Ising model on the square lattice, with J₁, J₂, J₃, J₄ and J₆

The infinite square lattice consists of the integer points (x, y), with metric R² = x² + y². Each site has a spin σ = ±1, and H = Σ J σᵢσⱼ, counting each pair once, with couplings labelled by symmetry class.

class | R² | example | pairs per site
1 | 1 | (0,0) to (1,0) | 2
2 | 2 | (0,0) to (1,1) | 2
3 | 4 | (0,0) to (2,0) | 2
4 | 5 | (0,0) to (2,1) | 4
6 | 9 | (0,0) to (3,0) | 2

Bound the ground-state energy per site, E₀, for (J₁, J₂, J₃, J₄, J₆) = (5, 2, −1, −1, 1), (3, 1, 1, −1, −1), (3, 3, 3, −1, −1) and (12, 6, 2, 1, −1).

With spatial averages C = ⟨σᵢσⱼ⟩, the energy per site is E = 2J₁C₁ + 2J₂C₂ + 2J₃C₃ + 4J₄C₄ + 2J₆C₆. An inequality that holds in every state of a small cluster can be averaged over all the cluster's symmetry images. That makes it a linear constraint on these moments in any configuration, periodic or not. Below, a, b, c, … are the values on a cluster's sites, in order, and brackets give the classes of their pairs. Each step adds a constraint that the last optimum violates, and minimizes E again. The steps were picked from a wider search, with the final certificate known.

For (5, 2, −1, −1, 1), E = 10C₁ + 4C₂ − 2C₃ − 4C₄ + 2C₆. Term by term, E ≥ −22 at the moments (C₁, C₂, C₃, C₄, C₆) = (−1, −1, 1, 1, −1).
On the right triangle a (0,0), b (1,0), c (0,1) [ab, ac in class 1; bc in 2], ⟨(a+b+c)²⟩ = 3 + 4C₁ + 2C₂ ≥ 1, as the sum is odd, so L₁ = 1 + 2C₁ + C₂ ≥ 0. It was −2 at the last optimum; now linear programming gives E ≥ −14 at (−1, 1, 1, 1, −1).
On the right triangle a (0,0), b (2,0), c (0,1) [ac in 1; ab in 3; bc in 4], (a−b+c)² ≥ 1 gives L₂ = 1 + C₁ − C₃ − C₄ ≥ 0. It was −2; now E ≥ −10 at (−1, 1, −1, 1, −1).
On (0,0), (1,0), (3,0) [ab in 1; bc in 3; ac in 6], (a+b+c)² ≥ 1 gives L₃ = 1 + C₁ + C₃ + C₆ ≥ 0. It was −2, but (0, −1, 0, 1, −1) still reaches −10.
On (0,0), (2,1), (1,2) [bc in 2; ab, ac in 4], (b+c−a)² ≥ 1 gives L₄ = 1 + C₂ − 2C₄ ≥ 0. It was −2; now E ≥ −26/3 at (−1/3, −1/3, 1/3, 1/3, −1).
The certificate is E + 26/3 = (10/3)L₁ + (8/3)L₂ + (2/3)L₃ + (2/3)L₄ + (4/3)(1 + C₆), in which no term is negative. From above, a search of periodic cells suggests σ = −1 only where 3x + y ≡ 0, 1, 2 mod 6 (6-site cell). Per cell 8 of 12, 8 of 12, 4 of 12, 8 of 24 and 12 of 12 pairs are antiparallel, which matches the optimum, so E₀ = −26/3.
Relative to the ordering energy (a uniformly random configuration’s energy minus this one’s), 26/3, the gap went 154%, 62%, 15%, 15%, 0, and dropping one constraint reopens it to 62% (L₁), 62% (L₂), 15% (L₃) or 15% (L₄). For general couplings the multipliers are (J₁ + 4J₂ − J₃ + 4J₄)/3 on L₁, (2J₁ − 4J₂ − 2J₃ − 4J₄)/3 on L₂, (2J₁ − 4J₂ + 4J₃ − 4J₄)/3 on L₃, (2J₂ + J₃ − J₁ − 4J₄)/3 on L₄ and (4J₂ + 4J₄ + 6J₆ − 2J₁ − 4J₃)/3 on (1 + C₆). Varying J₂ alone, the proof holds for 1 ≤ J₂ ≤ 5/2. Below 1 the structure is beaten by σ = −1 only where x + y ≡ 0 mod 2 (2-site √2×√2 cell), with moments (−1, 1, 1, −1, −1).

For (3, 1, 1, −1, −1), E = 6C₁ + 2C₂ + 2C₃ − 4C₄ − 2C₆. With L₁ to L₄, E ≥ −12 at (−1, 1, −1, 1, 1).
On (0,0), (2,0), (1,2) [ab in 3; ac, bc in 4], (a+b−c)² ≥ 1 gives L₅ = 1 + C₃ − 2C₄ ≥ 0. It was −2; now E ≥ −8 at (−1, 1, −1, 0, 1).
On (0,0), (1,0), (2,0) [ab, bc in 1; ac in 3], (a+b+c)² ≥ 1 gives L₆ = 1 + 2C₁ + C₃ ≥ 0. It was −2; now E ≥ −7 at (−1/2, 0, 0, 1/2, 1).
On the sites of L₃, (a+b−c)² ≥ 1 gives L₇ = 1 + C₁ − C₃ − C₆ ≥ 0. It was −1/2; now E ≥ −20/3 at (−1/3, −1/3, −1/3, 1/3, 1).
On (0,0), (3,0), (1,1) [ac in 2; bc in 4; ab in 6], (a−b+c)² ≥ 1 gives L₈ = 1 + C₂ − C₄ − C₆ ≥ 0. It was −2/3; now E ≥ −6 at (−1/2, 0, 0, 1/2, 1/2).
On a (0,−1), b (−1,0), c (0,0), d (2,0), e (1,1) [ac, bc in 1; ab, ce, de in 2; cd in 3; ad, ae, be in 4; bd in 6], ⟨(a+b+c−d−e)²⟩ = 5 + 4C₁ + 2C₂ − 2C₃ − 6C₄ − 2C₆ ≥ 1, so L₉ = 2 + 2C₁ + C₂ − C₃ − 3C₄ − C₆ ≥ 0. It was −1; now E ≥ −16/3 at (−1/3, −1/3, −1/3, 1/3, 1/3).
The certificate is E + 16/3 = (1/3)L₅ + (7/3)L₆ + (4/3)L₈ + (2/3)L₉. Take σ = −1 only where x − y ≡ 0 mod 3 (3-site cell). Per cell 4 of 6, 2 of 6, 4 of 6, 4 of 12 and 0 of 6 pairs are antiparallel, and the moments are (−1/3, 1/3, −1/3, 1/3, 1), so E₀ = −16/3.
Relative to the ordering energy, 16/3, the gap went 125%, 50%, 31%, 25%, 13%, 0, and dropping one constraint reopens it to 13% (L₅), 50% (L₆), 20% (L₈) or 13% (L₉). The simpler choice of σ = −1 only where y ≡ 0 mod 2 (2-site cell) has moments (0, −1, 1, 0, 0), so the certificate's nonzero terms are L₅ = 2 and L₆ = 2, and it lies (1/3)·2 + (7/3)·2 = 16/3 above the lower bound.

For (3, 3, 3, −1, −1), E = 6C₁ + 6C₂ + 6C₃ − 4C₄ − 2C₆. With L₁ to L₉, E ≥ −12 at (0, −1, −1, 0, 0).
On (0,0), (2,0), (1,1) [ac, bc in 2; ab in 3], (a+b+c)² ≥ 1 gives L₁₀ = 1 + 2C₂ + C₃ ≥ 0. It was −2; now E ≥ −8 at (−1/3, −1/3, −1/3, 1/3, 1/3).
On the centred square a (0,−1), b (−1,0), c (0,0), d (1,0), e (0,1) [ac, bc, cd, ce in 1; ab, ad, be, de in 2; ae, bd in 3], ⟨(a+b+c+d+e)²⟩ = 5 + 8C₁ + 8C₂ + 4C₃ ≥ 1, so L₁₁ = 1 + 2C₁ + 2C₂ + C₃ ≥ 0. It was −2/3, but (0, 0, −1, 0, 1) still reaches −8.
On the sites of L₃, (b+c−a)² ≥ 1 gives L₁₂ = 1 − C₁ + C₃ − C₆ ≥ 0. It was −1; now E ≥ −7 at (−1/4, 0, −1/2, 1/4, 3/4).
On a (0,−1), b (1,−1), c (−1,0), d (0,0), e (2,0), f (1,1), g (2,1), k (0,2), add these lines, whose means follow the arrows:
  eg + fg − (ab + ad + cd) → −C₁
  2(ac + ef) + bd + be + df + fk → 8C₂
  bf + de + dk → 3C₃
  −(bc + ck) − 2(ae + af + cf) → −8C₄
  −ak − 2ce → −3C₆
  ek − ag → 0, in a further class 5, with R² = 8
  bk − cg → 0, in a further class 7, with R² = 10
Over 2⁸ states the least sum is −5, so L₁₃ = 5 − C₁ + 8C₂ + 3C₃ − 8C₄ − 3C₆ ≥ 0. It was −1/2; now E ≥ −34/5 at (−1/5, 0, −3/5, 1/5, 3/5).
The certificate is E + 34/5 = (2/5)L₅ + (11/5)L₆ + (7/5)L₁₁ + (4/5)L₁₂ + (2/5)L₁₃. Take σ = −1 only where 9x − y ≡ 0, 1, 3, 4, 6, 7, 10, 13, 14, 17 mod 20 (20-site cell). Per cell 24 of 40, 20 of 40, 32 of 40, 32 of 80 and 8 of 40 pairs are antiparallel, which matches the optimum, so E₀ = −34/5.
Relative to the ordering energy, 34/5, the gap went 76%, 18%, 18%, 2.9%, 0, and dropping one constraint reopens it to 2.9% (L₅), 18% (L₆), 7.0% (L₁₁), 10% (L₁₂) or 2.9% (L₁₃). As C₃ = −3/5 + (4/5)L₅ − (3/5)L₆ + (4/5)L₁₁ + (3/5)L₁₂ − (1/5)L₁₃, any configuration within ε of E₀ has −3/5 − (1/2)ε ≤ C₃ ≤ −3/5 + 2ε.

For (12, 6, 2, 1, −1), E = 24C₁ + 12C₂ + 4C₃ + 4C₄ − 2C₆. With L₁ to L₁₃, E ≥ −17 at (−1/2, 0, 0, −1, 1/2).
On the sites of L₅, (a+b+c)² ≥ 1 gives L₁₄ = 1 + C₃ + 2C₄ ≥ 0. It was −1; now E ≥ −15 at (−1/2, 0, 0, −1/2, 1/2).
On a (0,0), b (1,0), c (2,0), d (0,1), e (1,1) [ab, ad, bc, be, de in 1; ae, bd, ce in 2; ac in 3; cd in 4], ⟨(a+b+c+d+e)²⟩ = 5 + 10C₁ + 6C₂ + 2C₃ + 2C₄ ≥ 1, so L₁₅ = 2 + 5C₁ + 3C₂ + C₃ + C₄ ≥ 0. It was −1; now E ≥ −34/3 at (−1/3, 0, −1/3, 0, 1).
On a (0,0), b (1,0), c (2,0), d (0,1), e (1,1), f (2,1), g (1,2) [ab, ad, bc, be, cf, de, ef, eg in 1; ae, bd, bf, ce, dg, fg in 2; ac, bg, df in 3; af, ag, cd, cg in 4], ⟨(a+2b+c+d+2e+f+g)²⟩ = 13 + 32C₁ + 20C₂ + 8C₃ + 8C₄ ≥ 1, so L₁₆ = 3 + 8C₁ + 5C₂ + 2C₃ + 2C₄ ≥ 0. It was −1/3; now E ≥ −54/5 at (−3/5, 1/5, 1/5, 1/5, 1/5).
On a (0,0), b (1,0), c (0,1), d (1,1), e (2,2) [ab, ac, bd, cd in 1; ad, bc, de in 2; be, ce in 4; ae in 5], ⟨(a+b+c+d−e)²⟩ = 5 + 8C₁ + 2C₂ − 4C₄ − 2C₅ ≥ 1, so 2 + 4C₁ + C₂ − 2C₄ − C₅ ≥ 0. On a (0,−2), b (−2,0), c (0,0), d (1,0), e (0,1) [cd, ce in 1; de in 2; ac, bc in 3; ad, be in 4; ab in 5; ae, bd in 6], ⟨(c+d+e−a−b)²⟩ = 5 + 4C₁ + 2C₂ − 4C₃ − 4C₄ − 4C₆ + 2C₅ ≥ 1, so 2 + 2C₁ + C₂ − 2C₃ − 2C₄ − 2C₆ + C₅ ≥ 0. Adding these two cancels C₅ and leaves 4 + 6C₁ + 2C₂ − 2C₃ − 4C₄ − 2C₆ ≥ 0, or L₁₇ = 2 + 3C₁ + C₂ − C₃ − 2C₄ − C₆ ≥ 0. It was −2/5; now E ≥ −32/3 at (−2/3, 1/3, 1/3, 0, 0).
The certificate is E + 32/3 = (4/3)L₆ + (5/3)L₇ + (7/3)L₁₆ + (1/3)L₁₇. Take σ = −1 only where 3x + 2y ≡ 0, 1, 2 mod 6 (6-site cell). Per cell 10 of 12, 4 of 12, 4 of 12, 12 of 24 and 6 of 12 pairs are antiparallel, which matches the optimum, so E₀ = −32/3.
Relative to the ordering energy, 32/3, the gap went 59%, 41%, 6.3%, 1.3%, 0, and dropping one constraint reopens it to 18% (L₆), 31% (L₇), 6.3% (L₁₆) or 1.3% (L₁₇). For general couplings the multipliers are (4J₁ − 4J₂ − 8J₃ + 4J₄ + 12J₆)/5 on L₂, (2J₁ − 4J₂ + 2J₃)/3 on L₆, (J₁ − 2J₂ − 2J₃ + 6J₄ − 3J₆)/3 on L₇, (J₁ + 4J₂ − 2J₃ + 6J₄ + 3J₆)/15 on L₁₆ and (2J₂ + 2J₃ − J₁ − 6J₄ − 3J₆)/3 on L₁₇. Varying J₄ alone, the proof holds for 1 ≤ J₄ ≤ 7/6. Above 7/6 the structure is beaten by σ = −1 only where x + y ≡ 0 mod 2 (2-site √2×√2 cell), with moments (−1, 1, 1, −1, −1).

The searches whose results were kept took 0.2 s, with candidate clusters and inequalities already listed.